A Delsarte–Yudin test of an extended cyclic code of length 18 and dimension 9 over GF(2) as a ground state of exp(−r²) on S¹⁷

N = 512 classical particles lie on the unit sphere in ℝ¹⁸, and r is the chord between two. The energy E sums exp(−r²) over all 130816 pairs, and E₀ is its minimum. The candidate is the sequences of length 17 over GF(2) that obey the linear recurrence with characteristic polynomial z⁹ + z⁶ + z⁵ + z⁴ + z³ + 1, each followed by its sum, with each symbol replaced by ±1 and the whole vector normalized.

Bounds are rounded outwards (lower ones down, upper ones up). Unlike other decimals, differences from a bound (also as percentages) use its printed value.

Words that differ in w places have the inner product 1 − (1/9)w. The code is linear, and listing it gives each word's partners as 102 at w = 6, 153 at w = 8, 153 at w = 10, 102 at w = 12, 1 at w = 18.

With t = x·y = 1 − r²/2, a pair has f(t) = exp(2t − 2). The zonal polynomials of S¹⁷ are P₁ = t, P₂ = (18t² − 1)/17, P₃ = (20t³ − 3t)/17, P₄ = (440t⁴ − 120t² + 3)/323, P₅ = (528t⁵ − 220t³ + 15t)/323, P₆ = (4576t⁶ − 2640t⁴ + 330t² − 5)/2261, … Decimals are calculated from unrounded values, and then rounded.
t | partners n | f | P₂ | P₃ | P₄ | P₅
−1 | 1 | 0.01831564 | 1 | −1 | 1 | −1
−1/3 | 102 | 0.06948345 | 1/17 | 7/459 | −397/26163 | 79/26163
−1/9 | 153 | 0.108368 | −7/153 | 223/12393 | 10403/2119203 | −0.0042533
1/9 | 153 | 0.1690133 | −7/153 | −223/12393 | 10403/2119203 | 27041/6357609
1/3 | 102 | 0.2635971 | 1/17 | −7/459 | −397/26163 | −79/26163
So E/N = ½ Σ n f = 38.21594. The candidate's structure factors S_k = 1 + Σ n P_k are S₁ = 0, S₂ = 0, S₃ = 0, S₄ = 5632/13851, S₅ = 0, S₆ = 2.3042, so it's a 3-design. Any configuration's S_k are sums of squares, and for h = Σ c_k P_k,
2E/N = 512c₀ − h(1) + Σ n (f − h) + Σ_(k≥1) c_k S_k.
A bound needs h ≤ f and c₁, c₂, … ≥ 0.

In an ideal 5-design, the 511 partners would have Σt = −1, Σt² = 247/9, Σt³ = −1, Σt⁴ = 49/15, Σt⁵ = −1. Gauss quadrature puts them at the roots of 380t³ + 180t² − 39t − 9, that is at −0.5802, −0.1557, 0.2622, with weights 18.71, 285.31, 206.98. Let h touch f nearby. The divided differences of f at −3/5, −3/5, −1/5, −1/5, 1/4, 1/4 are
order 0: 0.0407622, 0.0407622, 0.09071795, 0.09071795, 0.2231302, 0.2231302
order 1: 0.08152441, 0.1248894, 0.1814359, 0.2942493, 0.4462603
order 2: 0.1084124, 0.1413663, 0.2506965, 0.3378022
order 3: 0.0823848, 0.1286238, 0.193568
order 4: 0.05439879, 0.07640503
order 5: 0.0258897
Newton's products expand as
t + 3/5 = 3/5 + P₁
(t + 3/5)² = 187/450 + (6/5) P₁ + (17/18) P₂
(t + 3/5)²(t + 1/5) = 337/2250 + (3/4) P₁ + (119/90) P₂ + (17/20) P₃
(t + 3/5)²(t + 1/5)² = 3223/45000 + (54/125) P₁ + (5389/4950) P₂ + (34/25) P₃ + (323/440) P₄
(t + 3/5)²(t + 1/5)²(t − 1/4) = 1097/180000 + (3987/55000) P₁ + (31807/99000) P₂ + (4573/6000) P₃ + (8721/8800) P₄ + (323/528) P₅
So h = 0.1511216 + 0.2987849 P₁ + 0.2788617 P₂ + 0.1637417 P₃ + 0.06559094 P₄ + 0.01583783 P₅. The slack f − h = (t + 3/5)²(t + 1/5)²(t − 1/4)² f⁽⁶⁾(ξ)/720 is nonnegative, like every derivative of f. Hence E₀/N ≥ (512c₀ − h(1))/2 ≈ (512 × 0.1511216 − 0.9739387)/2, and
38.2001 ≤ E₀/N ≤ 38.2160.

These bounds differ by 0.0159, which is 4.0% of the 0.402 saved over random positions. Of the slack, 3.5% comes from t = −1, 1.1% from t = −1/3, 1.0% from t = −1/9, 4.3% from t = 1/9, 5.6% from t = 1/3 and 84.5% from S₄.

Lower degrees give 34.4 (degree 1, contacts at −0.002), 36.6 (degree 2, contacts at −1, 0.052), 38.133 (degree 3, contacts at −0.249, 0.215) and 38.190 (degree 4, contacts at −1, −0.206, 0.242).